The equation of state of the Hubbard model on a chain with four-rings, hexagons and four sites per cell

Spin-½ electrons move on an infinite one-dimensional lattice with sites A, B, C and D in each cell. Each cell's bonds, with the far end's cell offset in brackets, are of five types:
  α: A–D, B–C
  β: B–D
  γ: A–C(1)
  δ: C–A(1)
  ζ: D–B(1)
Each site has three bonds.

  H = −Σ_bonds t T_ij + Σ_sites U d_i,

with T_ij = Σ_σ (c†_iσ c_jσ + h.c.), n_i = n_i↑ + n_i↓ and d_i = n_i↑ n_i↓. Here t = 1 and U = 12. Let e(n) be the ground-state energy per site at n electrons per site. What do bounds on it prove about the chemical potential, the charge gap at n = 3/4 and phase separation?

Bounds are rounded outwards (lower ones down, upper ones up), and the lines' intercepts down; a tiny safety margin can shift even round values. Percentages come from the printed numbers.

Lower bounds come from Anderson's argument. In a symmetry-averaged state equivalent terms have equal means, so one cell of H − μ Σ n_i has the same mean as any cluster operator h with the same total coefficient for each type of term. That mean is at least the lowest level of h over all particle numbers, or the sum of these if several clusters share h. The equivalent sites are A ~ C and B ~ D. The coefficients are optimized on the sites A0 B0 D0 B1 (I) and A0 B1 C1 A2 (II), and then on C0 A1 B1 D1 B2 C2 D2 A3, in 5 s a point. Sites are named by position, so B1 is site B of cell 1. Upper bounds are from matrix-product states of bond dimension up to 56. The gap between the two is given relative to the energy that the upper bound gains over uncorrelated sites, filled at random so as to minimize just the on-site terms.

At n = 3/4, with sites numbered from 1 as listed, the coefficients on four sites, at μ = 1.22, round to
  h on I = −T_13 − T_23 − T_34 + 3.32 d_1 + 3.33 d_2 + 14.02 d_3 + 3.32 d_4 − 0.27 n_1 − 0.28 n_2 − 1.61 n_3 − 0.27 n_4.
  h on II = −T_23 − T_13 − T_34 + 3.33 d_1 + 14.02 d_3 + 3.33 d_4 + 3.33 d_2 − 0.28 n_1 − 1.61 n_3 − 0.28 n_4 − 0.28 n_2.
With 0, 1, 2, … electrons the lowest levels are about 0.00, −2.80, −3.819, −3.844, −3.54, −0.70, 2.18, 6.41, 19.13 on I; 0.00, −2.80, −3.828, −3.858, −3.56, −0.72, 2.16, 6.39, 19.11 on II. The proved minima give e ≥ [−3.8444 − 3.8577 + 1.22 × 3]/4 ≥ −1.011.

The table's other lower bounds, including all those on 8 sites, come from separate certificates that are not shown. Unless stated otherwise, what follows uses the better lower bound in each row. Each certificate holds at every density, as a line of slope μ below e(n).
n | lower bound, 4 sites | lower bound, 8 sites | upper bound | uncorrelated sites | gap | the better bound's line
1/8 | −0.376 | −0.376 | −0.347 | 0 | 8.4% | −0.001 − 3n
1/4 | −0.751 | −0.688 | −0.603 | 0 | 14% | −0.23 − 1.835n
1/2 | −1.180 | −0.962 | −0.891 | 0 | 8.0% | −0.814 − 0.297n
5/8 | −1.125 | −0.937 | −0.832 | 0 | 13% | −1.305 + 0.588n
3/4 | −1.011 | −0.841 | −0.714 | 0 | 18% | −1.619 + 1.037n
1 | −0.415 | −0.325 | −0.294 | 0 | 11% | −6.329 + 6.004n
5/4 | 1.989 | 2.159 | 2.286 | 3.000 | 18% | −11.513 + 10.937n
Exactly, e(0) = 0 and e(2) = 12.

Since e is convex, its slopes on either side of n lie between those of any chords to a lower and a higher density. The best chords give:
  n = 1/8: μ ≥ (−0.376 − 0)/0.125 ≥ −3.01 and μ ≤ (−0.603 + 0.376)/0.125 ≤ −1.81
  n = 1/4: μ ≥ (−0.688 + 0.347)/0.125 ≥ −2.73 and μ ≤ (−0.891 + 0.688)/0.25 ≤ −0.81
  n = 1/2: μ ≥ (−0.962 + 0.603)/0.25 ≥ −1.44 and μ ≤ (−0.714 + 0.962)/0.25 ≤ 1.00
  n = 5/8: μ ≥ (−0.937 + 0.891)/0.125 ≥ −0.37 and μ ≤ (−0.294 + 0.937)/0.375 ≤ 1.72
  n = 3/4: μ ≥ (−0.841 + 0.891)/0.25 ≥ 0.20 and μ ≤ (−0.294 + 0.841)/0.25 ≤ 2.19
  n = 1: μ ≥ (−0.325 + 0.714)/0.25 ≥ 1.55 and μ ≤ (2.286 + 0.325)/0.25 ≤ 10.45
  n = 5/4: μ ≥ (2.159 + 0.294)/0.25 ≥ 9.81 and μ ≤ (12 − 2.159)/0.75 ≤ 13.13
The charge gap at n = 3/4, the jump of the slope, is at most 2.19 − 0.20 = 1.99. Chords cannot show that it is positive.

If two densities coexist, e is linear between them. That rules out these pairs, and any that enclose them:
  0 and 1/4: mixed with weights 1/2 and 1/2, they have energy at least −0.344, but e(1/8) ≤ −0.347;
  1/8 and 1/2: mixed with weights 2/3 and 1/3, they have energy at least −0.572, but e(1/4) ≤ −0.603;
  1/4 and 5/8: mixed with weights 1/3 and 2/3, they have energy at least −0.854, but e(1/2) ≤ −0.891;
  1/2 and 1: mixed with weights 1/2 and 1/2, they have energy at least −0.644, but e(3/4) ≤ −0.714;
  3/4 and 5/4: mixed with weights 1/2 and 1/2, they have energy at least 0.659, but e(1) ≤ −0.294;
  1 and 2: mixed with weights 3/4 and 1/4, they have energy at least 2.756, but e(5/4) ≤ 2.286.

At a given μ the density minimizes e − μn. A line a + sn and a trial value Φ of e − μn then require a + (s − μ)n ≤ Φ.
  At μ = 0 the state with n = 1/2 reaches −0.891, so n ≥ (−0.891 + 0.230)/(−1.835) ≥ 0.36 and n ≤ (−0.891 + 1.619)/1.037 ≤ 0.71.
  At μ = 2.5 the state with n = 1 reaches −2.794, so n ≥ (−2.794 + 1.619)/(1.037 − 2.5) ≥ 0.80 and n ≤ (−2.794 + 6.329)/(6.004 − 2.5) ≤ 1.01.
  At μ = 5.5 the state with n = 1 reaches −5.794, so n ≥ (−5.794 + 1.619)/(1.037 − 5.5) ≥ 0.93 and n ≤ (−5.794 + 11.513)/(10.937 − 5.5) ≤ 1.06.
  At μ = 8 the state with n = 1 reaches −8.294, so n ≥ (−8.294 + 6.329)/(6.004 − 8) ≥ 0.98 and n ≤ (−8.294 + 11.513)/(10.937 − 8) ≤ 1.10.